A moment hierarchy for spins 1/2 on a polyhedron of 12 quadrilaterals and 6 hexagons

All 26 sites have spin s = 1/2. H = Σ J Sᵢ·Sⱼ over 42 bonds:
J = 1 on the path 1–2–…–26, 1–4, 1–6, 2–19, 3–20, 5–22, 7–22, 8–19, 9–12, 10–19, 11–14, 13–22, 15–22, 16–19, 17–26, 18–25, 21–24, 23–26
It has 6.7×10⁷ states and 6 site symmetries. Enclose its ground-state energy E₀.

Bounds are rounded outwards (lower ones down, upper ones up). Gaps and percentages come from the printed bounds.

Luttinger–Tisza. As a matrix, J + diag(μ) ⪰ 0 for μ = 3 on {1…18,20,21,23,24,25,26} and 6 on {19,22}. Then H + ½Σ μSᵢ² is a sum of squares, and E₀ ≥ −½Σ μ s(s+1) = −½(24×3×0.75 + 2×6×0.75) ≥ −31.500. With s² instead, unentangled states have ⟨H⟩ ≥ −10.500.

Or split H into solvable pieces and their symmetry images, and add up the minima. S(A) sums the spins on the sites A:
  0.5 S₁₉·S(2,8,10,16,18,20) ≥ −0.5×(1/2)×(3 + 1) = −1; likewise S₂₂·S(5,7,13,15,21,23)
  0.5 S₁·S(2,4,6) ≥ −0.5×(1/2)×(3/2 + 1) = −0.625 [6 images]
  0.5 S₂·S(1,3,19) ≥ −0.5×(1/2)×(3/2 + 1) = −0.625 [6 images]
  0.5 S₃·S(2,4,20) ≥ −0.5×(1/2)×(3/2 + 1) = −0.625 [6 images]
  0.5 S₇·S(6,8,22) ≥ −0.5×(1/2)×(3/2 + 1) = −0.625 [6 images]
Pairs in several pieces get their full J: 2×0.5 = 1 on 1–2, 1–4, 1–6, 2–3, 2–19, 3–20, 7–8, 7–22 (and pairs equivalent by symmetry). So E₀ ≥ −2×1 − 6×0.625 − 6×0.625 − 6×0.625 − 6×0.625 = −17. Luttinger–Tisza's optimum would make 0.5 S₁₉·S(2,8,10,16,18,20) ≈ −2.2, below its minimum.

Singlets on 1–6, 2–19, 3–20, 4–5, 7–8, 9–10, 11–14, 12–13, 15–16, 17–26, 18–25, 21–24, 22–23 give E₀ ≤ −13×0.75 = −9.75.

Matrix-product states of spin 0 keeping 10, 30, 100 and 300 multiplets (8 s) certify E₀ ≤ −15.226, −15.313, −15.317 and −15.317. From below, minimize ⟨H⟩ over moments that obey ⟨O†O⟩ ≥ 0 for O in a growing span of operators, and two commutator conditions that any ground state meets. Quadratics are Sᵢ·Sⱼ, Sᵢ×Sⱼ and the symmetric traceless tensors SᵢᵃSⱼᵇ. Gaps are relative to the best trial energy, −15.317:
  the identity and the 26 spins, which is Luttinger–Tisza with the best μ (61 moments, <0.1 s): E₀ ≥ −31.500, gap 106%
  + quadratics on the 42 bonds (466 moments, 0.3 s): E₀ ≥ −16.026, gap 4.6%
  + ⟨[H, Sᵢ·Sⱼ×Sₖ]⟩ = 0 on connected sites, where it needs no new moments (466 moments, 0.2 s): no equation qualifies yet, so no gain
  + ⟨[O†, [H, O]]⟩ ≥ 0 on bonds (498 moments, 0.4 s): E₀ ≥ −15.946, gap 4.1%
So −0.6134 ≤ E₀/26 ≤ −0.5891. Entanglement gains at least −10.5 + 15.317 = 4.817, and the enclosure's width, 0.629, is 13% of that.

The quadratics gain 15.474 in reaching −16.026. That bound barely changes without Sᵢ·Sⱼ, falls to −17.630 (10% of the gain lost) without Sᵢ×Sⱼ and barely changes without the tensors.

Uncertified mean ⟨Sᵢ·Sⱼ⟩ in the last relaxation (trial state in brackets), for 54 of the 325 pairs:
  distance 1: −0.406 (−0.395) on 6 pairs like 1–2, −0.422 (−0.410) on 3 pairs like 1–4, −0.368 (−0.365) on 6 pairs like 1–6, −0.437 (−0.432) on 6 pairs like 2–3, −0.306 (−0.281) on 6 pairs like 2–19, −0.399 (−0.359) on 6 pairs like 3–20, −0.421 (−0.422) on 3 pairs like 7–8
  distance 2: 0.235 (0.220) on 6 pairs like 1–3
  distance 3: −0.195 (−0.159) on 6 pairs like 1–8
  distance 4: 0.143 (0.112) on 6 pairs like 1–9
The pieces' gap of 11% arises as the trial state's unrounded correlations give 0.5 S₁₉·S(2,8,10,16,18,20) ≈ −0.88 against −1, 0.5 S₁·S(2,4,6) ≈ −0.58 against −0.625, 0.5 S₂·S(1,3,19) ≈ −0.55 against −0.625, 0.5 S₃·S(2,4,20) ≈ −0.58 against −0.625 and 0.5 S₇·S(6,8,22) ≈ −0.54 against −0.625.

With ⟨H⟩ at most the trial energy, quadratics and commutators certify that in any ground state ⟨Sᵢ·Sⱼ⟩, averaged over the 6 pairs like 2–19, is in [−0.401, −0.137], out of [−0.75, 0.25]. Likewise S(S+1) ≤ 22, so the total spin is at most 4. As no loop is frustrated, Lieb–Mattis does better, and gives exactly 0.